Six quantum particles joined as a network of 11 bonds: bounds from springs

Six distinguishable particles of mass 1, except that numbers 5 and 6 have mass 4, move in the two-dimensional continuum at zero total momentum. They are bonded along 12, 13, 15, 16, 25, 26, 34, 35, 36, 45, 46, and H = Σpᵢ²/2mᵢ + Σ_bonds v(r), with ħ = 1. Bound the ground-state energy E for v = −1/r and v = r⁴.

Bounds are rounded outwards (lower ones down, upper ones up), and the constants in their formulas in the safe direction. Percentages come from the printed numbers.

If the kinetic energy is at least Σap², with each p conjugate to its bond, then E is at least the sum of the lowest levels e(a) of ap² + v. The naive split divides each particle's 1/2m equally among its bonds. Any springs kr²/2 on the bonds give a split that wastes nothing: if their ground state has ⟨r²⟩ = D on a bond, then a = kD²/2 and p = Σₗ⟨rₗ·r⟩pₗ/⟨r²⟩ (optimized Hall–Post). In the tables D, a and e are rounded down in turn, and sums count each bond of a row. For k = 1 the normal modes' z = ω² solve (z − 1)(z − 3)(z − 4)(z² − 8z + 14) = 0, and are 1, 2.59, 3, 4, 5.41, so Σω = ΣD ≈ 8.667.
bonds | naive a | D | a
12, 34 | 1/8 + 1/6 = 7/24 | 0.95790 | 0.45878
13 | 1/8 + 1/8 = 1/4 | 0.91580 | 0.41934
15, 16, 35, 36 | 1/8 + 1/32 = 5/32 | 0.69545 | 0.24182
25, 26, 45, 46 | 1/6 + 1/32 = 19/96 | 0.76337 | 0.29136

For v = −1/r, scaling gives e(a) = −1/a. The best springs obey k ∝ 1/D^(3/2), solved by iteration (0.05 s) and rounded.
bond | naive e | e at k = 1 | tuned k | D | a | e
12 (×2) | −3.429 | −2.180 | 0.54 | 1.1392 | 0.3503 | −2.855
13 | −4.000 | −2.385 | 0.61 | 1.0442 | 0.3325 | −3.008
15 (×4) | −6.400 | −4.136 | 1 | 0.7528 | 0.2833 | −3.530
25 (×4) | −5.053 | −3.433 | 0.81 | 0.8675 | 0.3047 | −3.282
Summing over bonds gives E ≥ −56.670 (naive), −37.021 (k = 1) and −35.966 (tuned k). Parabolas α + 5.46 kr²/2 that touch v lie above it, so envelope theory gives Σα + Σω ≤ −26.955 + 7.690 × √5.46, and E ≤ −8.986. A Gaussian with variances sD has ⟨H⟩ ≤ 1.9225/s − 14.735/√s, so E ≤ −28.234 at s = 0.0681. Write it as exp(−ρ²/4s). Any function of this hyperradius ρ sees at most −0.76900∇² − 42.996/ρ in 10 dimensions, the operator that reproduces those terms, so E ≤ −29.678. A sum of 50 Gaussians reaches −31.971 (12 s).
Thus −35.966 ≤ E ≤ −31.971. Relative to the best upper bound, the three splits fall short by 77%, 16% and 12%, and the envelope misses by 72%. Tuning the springs closes 21% of the gap left at k = 1.

For v = r⁴, scaling gives e(a) ≥ 2.34482 a^(2/3). The best springs obey k ∝ D, solved by iteration (0.05 s) and rounded.
bond | naive e | e at k = 1 | tuned k | D | a | e
12 (×2) | 1.031 | 1.39480 | 1 | 1.00930 | 0.50934 | 1.49548
13 | 0.930 | 1.31367 | 0.97 | 0.97618 | 0.46216 | 1.40164
15 (×4) | 0.680 | 0.91013 | 0.76 | 0.76499 | 0.22237 | 0.86065
25 (×4) | 0.796 | 1.03053 | 0.82 | 0.83098 | 0.28311 | 1.01098
Summing over bonds gives E ≥ 8.896 (naive), 11.86591 (k = 1) and 11.87912 (tuned k). Parabolas α + 2.54 kr²/2 that touch v lie below it, so envelope theory gives Σα + Σω ≥ −3.202 + 8.016 × √2.54, and E ≥ 9.573. A Gaussian with variances sD has ⟨H⟩ ≤ 2.0042/s + 64.747 s², so E ≤ 12.064 at s = 0.249. Functions of its hyperradius see at most −0.80168∇² + 0.53956 ρ⁴ in 10 dimensions, so E ≤ 11.999. A sum of 50 Gaussians reaches 11.951 (2.2 s).
Thus 11.87912 ≤ E ≤ 11.951. Relative to the best upper bound, the three splits fall short by 26%, 0.71% and 0.60%, and the envelope misses by 20%. Tuning the springs closes 16% of the gap left at k = 1.